Moment hierarchy for the transverse-field Ising antiferromagnet on the pendant-spin Cairo pentagonal lattice, J = (1, 1, 1, 1), h = 0.6

Spins 1/2 with Pauli matrices X, Y, Z sit on the infinite Cairo pentagonal lattice with one extra site hanging from every site. Its 2D cell has twelve sites (A1, A2, B1 to B4, C1, C2, D1 to D4), and B3(1,0) is B3 shifted by (1,0) cells. Each cell's 16 bonds form four symmetry classes:
class 1, J₁ = 1: A1–B1, A1–B2, A1–B3(1,0), A1–B4, A2–B1(0,1), A2–B2(−1,1), A2–B3, A2–B4 (making a connected net)
class 2, J₂ = 1: B1–B3, B2–B4(0,−1) (making dimers)
class 3, J₃ = 1: A1–C1, A2–C2 (to the pendant sites, making dimers)
class 4, J₄ = 1: B1–D3, B2–D4, B3–D1, B4–D2 (to the pendant sites, making dimers)
H = Σ J ZᵢZⱼ − h Σ Xᵢ counts each bond once, with h = 0.6. Bound the ground-state energy per site, e.

Bounds and proved ranges are rounded outwards (lower ends down, upper ends up), and a tiny safety margin can shift even round values. Gaps and percentages come from the printed numbers.

Let z₁, z₂, z₃, z₄ be the means of ⟨ZZ⟩ over each class and x(A), x(B), x(C), x(D) those of ⟨X⟩ over each letter's sites. Then e = (2/3)z₁ + (1/6)z₂ + (1/6)z₃ + (1/3)z₄ − 0.1 x(A) − 0.2 x(B) − 0.1 x(C) − 0.2 x(D). Squares give a first bound. Products are symmetrized, so that anticommuting strings cancel, and a string outside H is bounded by ±1.
Call A1 site 0 and B1, B2, B4, B3(1,0), C1 sites 1 to 5, with T₁ = Z₀Z₁+Z₀Z₂+Z₀Z₃+Z₀Z₄, T₂ = Z₀Z₅ and T₃ = X₀. For V = −3 − 0.7 T₁ + T₃,
  0 ≤ V² = 9 + 4.2 T₁ − 6T₃ + 0.49 T₁² − 1.4 T₁T₃ + T₃².
On average T₁ = 4z₁, T₃ = x(A), T₁² ≤ 16, T₁T₃ = 0 and T₃² = 1, so 16.8 z₁ − 6x(A) ≥ −17.84.
Call B1 site 0 and A1, A2(0,−1), B3, D3 sites 1 to 4, with T₁ = Z₀Z₁+Z₀Z₂, T₂ = Z₀Z₃, T₃ = Z₀Z₄ and T₄ = X₀. For V = −3 − T₁ − 0.9 T₂ + T₄,
  0 ≤ V² = 9 + 6T₁ + 5.4 T₂ − 6T₄ + T₁² + 1.8 T₁T₂ − 2T₁T₄ + 0.81 T₂² − 1.8 T₂T₄ + T₄².
On average T₁ = 2z₁, T₂ = z₂, T₄ = x(B), T₁² ≤ 4, T₁T₂ ≤ 2, T₁T₄ = 0, T₂² = 1, T₂T₄ = 0 and T₄² = 1, so 12z₁ + 5.4 z₂ − 6x(B) ≥ −18.41.
Call C1 site 0 and A1 site 1, with T₁ = Z₀Z₁ and T₂ = X₀. For V = 1.2 + T₁ − 0.6 T₂,
  0 ≤ V² = 1.44 + 2.4 T₁ − 1.44 T₂ + T₁² − 1.2 T₁T₂ + 0.36 T₂².
On average T₁ = z₃, T₂ = x(C), T₁² = 1, T₁T₂ = 0 and T₂² = 1, so 2.4 z₃ − 1.44 x(C) ≥ −2.8.
Call D1 site 0 and B3 site 1, with T₁ = Z₀Z₁ and T₂ = X₀. For V = 1.2 + T₁ − 0.6 T₂,
  0 ≤ V² = 1.44 + 2.4 T₁ − 1.44 T₂ + T₁² − 1.2 T₁T₂ + 0.36 T₂².
On average T₁ = z₄, T₂ = x(D), T₁² = 1, T₁T₂ = 0 and T₂² = 1, so 2.4 z₄ − 1.44 x(D) ≥ −2.8.
Multiplying by 1/60, 0.03086, 5/72 and 5/36 and adding gives e ≥ −1.4488 + R, with the remainder R = 0.01635 z₁ + 0.00003 z₂ − 0.01484 x(B) (rounded away from zero). Since z₁ ≥ −1, z₂ ≥ −1 and x(B) ≤ 1, R ≥ −0.03122. So e ≥ −1.4801.

Any state bounds e from above. These repeat a unit along the given cell vectors, perhaps with commuting or disjoint gates on top, so that interval arithmetic can evaluate them on the infinite lattice.
optimized unit | repeated by | e ≤
24 unentangled spins | (1,1) (1,−1) | −1.1250
twelve spins with 16 commuting gates exp(−iθSᶻSᶻ), one a bond, in local axes | (1,0) (0,1) | −1.1244
two 12-site clusters | (1,1) (1,−1) | −1.1431
two 12-site clusters joined by four 4-site gates | (1,1) (1,−1) | −1.1445

The matrix ⟨P†Q⟩ over any list of operators is positive semidefinite in every state. A ground state averaged over symmetries keeps its energy, so entries can be equated under translations and 8 point operations, and many vanish or coincide by spin symmetries and time reversal. Optimizing over the remaining entries, or moments, is a semidefinite program, whose dual certificate is verified in interval arithmetic. Lists are centred on A1, B1, C1 and D1, with 1 included, and reach is the sum of an operator's sites' distances from the centre, in bonds. For example, with A1, B1, C1, B2 as sites 0 to 3, the matrix's real part includes
P \ Q | Z₀ | Z₁ | Z₂ | Z₃ | iY₀
Z₀ | 1 | z₁ | z₃ | z₁ | x(A)
Z₁ | z₁ | 1 | ⟨Z₁Z₂⟩ | ⟨Z₁Z₃⟩ | 0
Z₂ | z₃ | ⟨Z₁Z₂⟩ | 1 | ⟨Z₁Z₂⟩ | 0
Z₃ | z₁ | ⟨Z₁Z₃⟩ | ⟨Z₁Z₂⟩ | 1 | 0
iY₀ | x(A) | 0 | 0 | 0 | 1

rung | operators added (how many at each centre) | moments | e ≥ | relative gap to −1.1445 | seconds
1 | X, Y, Z to reach 1 (18+15+6+6); H's own bond strings to reach 1 (5+4+1+1) | 49 | −1.4493 | 27% | <0.1
2 | X, Y, Z to reach 3 (114+108+54+48); H's own bond strings to reach 6 (45+43+21+18) | 714 | −1.2606 | 10% | 0.5
3 | other Pauli strings on bonds to reach 1 (40+32+8+8) | 1359 | −1.2502 | 9.2% | 1
4 | X, Y, Z to reach 4 (198+189+114+108); H's own bond strings to reach 8 (81+77+45+43); other Pauli strings on bonds to reach 4 (168+144+40+32) | 4091 | −1.2491 | 9.1% | 27

Starting from rung 3's −1.2502, each group of operators is either dropped or extended by one shell, and the extensions' gains were used to choose rung 4:
operators | e ≥ if dropped | next reach (how many) | moments | e ≥ if extended
X, Y, Z | −1.4395 | 4 (198+189+114+108) | 2084 | −1.2500
H's own bond strings | −1.2502 | 7 (77+73+41+38) | 1699 | −1.2502
other Pauli strings on bonds | −1.2606 | 3 (136+120+40+32) | 2545 | −1.2492
Dropping X, Y, Z costs most, 0.1893 or 179% of that rung's gap. Of the extensions that were run, that of other Pauli strings on bonds gains most, 0.001 or 0.95% of that rung's gap.

Rung 4 raises the −1.4801 worked out above to −1.2491, with a separate certificate that isn't printed. So −1.2491 ≤ e ≤ −1.1445, which is 0.0195 to 0.1241 below the unentangled state's −1.1250. Diagonalizing 12 sites with periods (1,0) (0,1) gives an uncertified −1.1247, which the upper bound rules out for the infinite lattice. Minimizing and maximizing a mean under rung 3 and e ≤ −1.1445 bounds it too.
symmetry-averaged mean | rung 4, uncertified | best trial state | proved range
z₁ | −0.682 | −0.488 | −0.935 to −0.447
z₂ | −0.960 | −0.924 | ≤ 0.677
z₃ | −0.842 | −0.746 | not run
z₄ | −0.838 | −0.822 | not run
x(A) | 0.175 | 0.442 | not run
x(B) | 0.196 | 0.253 | not run
x(C) | 0.524 | 0.642 | not run
x(D) | 0.527 | 0.540 | −0.207 to 0.968
ZZ on A1–D2 (2 steps) | 0.591 | not run | 0.098 to 0.923
ZZ on A1–B3 (2 steps) | 0.680 | not run | −0.811 to 0.724
ZZ on A1–D1 (3 steps) | −0.589 | not run | −0.754 to 0.788
ZZ on A1–C2 (3 steps) | −0.001 | not run | not run
ZZ on A1–D2(1,0) (4 steps) | −0.588 | not run | not run

At other values of h, rung 3 and a state with commuting gates, its repeating unit and angles chosen afresh for each row, give these bounds, beside some of the rung's uncertified means:
h | e ≥ | e ≤ | relative gap | x(A) | x(B) | x(C) | x(D) | ZZ on A1–D2
0 | −1.1381 | −0.9999 | 14% | 0.00 | 0.00 | 0.00 | 0.00 | 0.71
0.2 | −1.1509 | −1.0139 | 14% | 0.05 | 0.06 | 0.20 | 0.20 | 0.69
0.4 | −1.1888 | −1.0558 | 13% | 0.12 | 0.13 | 0.38 | 0.38 | 0.65
0.8 | −1.3330 | −1.2174 | 9.5% | 0.27 | 0.29 | 0.65 | 0.65 | 0.52
1 | −1.4352 | −1.3314 | 7.8% | 0.36 | 0.38 | 0.74 | 0.74 | 0.45
1.4 | −1.6916 | −1.6109 | 5.0% | 0.55 | 0.59 | 0.86 | 0.87 | 0.30